Three-photon Rabi model with a Kerr term: can a converged truncation be trusted?

A doublet (σz = ±1, σ₊ = σ₋† = |↑⟩⟨↓|) couples to an untruncated oscillator a. In units of a's quantum,
H = a†a + 0.5σz + 0.0006a†²a² + 0.02(a³ + a†³)(σ₊ + σ₋).
Among the states that H connects to |1,↓⟩ (one quantum), the lowest level seems to settle when a few are kept. Is that plateau the sector's ground energy?

Bounds are rounded outwards (lower ones down, upper ones up). Gaps and percentages come from the printed numbers, and the percentage for the plateau is rounded up.

a³σ₊ annihilates |1,↓⟩, and a†³σ₊ and a†³σ₋ alternately generate |1,↓⟩, |4,↑⟩, |7,↓⟩, |10,↑⟩, |13,↓⟩, …. In this chain d(n) = ⟨n|H|n⟩ and β(n) = ⟨n−1|H|n⟩², counting sites from 0.
|6j+1,↓⟩: d(2j) = (6j+1) − 0.5 + 0.0006(6j+1)(6j) = 0.0216j² + 6.0036j + 0.5, β(2j) = 0.0004(6j+1)(6j)(6j−1).
|6j+4,↑⟩: d(2j+1) = (6j+4) + 0.5 + 0.0006(6j+4)(6j+3) = 0.0216j² + 6.0252j + 4.5072, β(2j+1) = 0.0004(6j+4)(6j+3)(6j+2).
Thus d = 0.5, 4.5072, 6.5252, 10.554, 12.5936, 16.644, 18.7052, 22.7772, … and β = 0, 0.0096, 0.084, 0.288, 0.6864, 1.344, 2.3256, 3.696, ….

Cut after sites 1, 2, 3, 4, 6 and 8, the chain gives the upper bounds 0.49760575, 0.49759740, 0.49759736, 0.49759736, 0.49759736 and 0.49759736.

Further along, a flat wave of alternating sign has about this energy:
n | (d(n) + d(n+1))/2 | β(n+1) | β(n+2) | mean d minus both √β
2 | 8.5396 | 0.288 | 0.6864 | 7.17
4 | 14.6188 | 1.344 | 2.3256 | 11.9
10 | 33.1156 | 14.3616 | 18.648 | 25.0
20 | 64.8076 | 99.9936 | 114.972 | 44.1
40 | 131.4316 | 744.2976 | 800.1 | 75.9
100 | 357.2236 | 11127.1296 | 11460.924 | 145
200 | 819.9436 | 87702.2496 | 89017.764 | 225
400 | 2069.3836 | 696396.4896 | 701619.444 | 397

For any weight q > 0, a link can lower the energy by at most qψ(n)² + (β/q)ψ(n−1)², by a completed square. So H ≥ diag R, with R(n) = d(n) − q(n) − β(n+1)/q(n+1) and q(0) = 0. The weights q(2j) = 0.0005(6j+1)(6j) and q(2j+1) = 0.0005(6j+4)(6j+3) give
R(2j) = 0.0216j² + 6.0036j + 0.5 − 0.0005(6j+1)(6j) − 0.8(6j+2) = 0.0036j² + 1.2006j − 1.1,
R(2j+1) = 0.0216j² + 6.0252j + 4.5072 − 0.0005(6j+4)(6j+3) − 0.8(6j+5) = 0.0036j² + 1.2042j + 0.5012.
So the lowest energy is E ≥ R(0) = −1.1.

Now keep up to 5 sites exact. Beyond site 4, R(n) ≥ R(6) = 2.5342 ≥ x = 0.49758, so there the pivots of H − x, eliminated inwards by p(n) = d(n) − x − β(n+1)/p(n+1), are at least q(n). From q(5) = 0.12, rounding down:
p(4): 12.09602 − 1.344/0.12 → 0.89602
p(3): 10.05642 − 0.6864/0.89602 → 9.29036
p(2): 6.02762 − 0.288/9.29036 → 5.99662
p(1): 4.00962 − 0.084/5.99662 → 3.99561
p(0): 0.00242 − 0.0096/3.99561 → 0.00001
All are positive, so E ≥ 0.49758. Each row below is a separate certificate, whose pivots keep more digits than the worked ones. With S = d(0) − E ≈ 0.00240:
last site kept | lower (pivots) | upper (chain cut there) | gap/S | time
1 | 0.10 (tail) | 0.50 | 167 | 4 ms
2 | 0.10 | 0.50 | 167 | 6 ms
3 | 0.49759706 | 0.49759736 | 1.3e-4 | 5 ms
4 | 0.4975973539 | 0.4975973571 | 1.3e-6 | 5 ms
(tail): set by the least R further out.

So the plateau is the lowest level, to within 0.0003% of S. The last trial state peaks on site 0, |1,↓⟩, with ⟨a†a⟩ ≈ 1.00 and ⟨σz⟩ ≈ −0.999 (uncertified). The first bound is short by 66567% of S.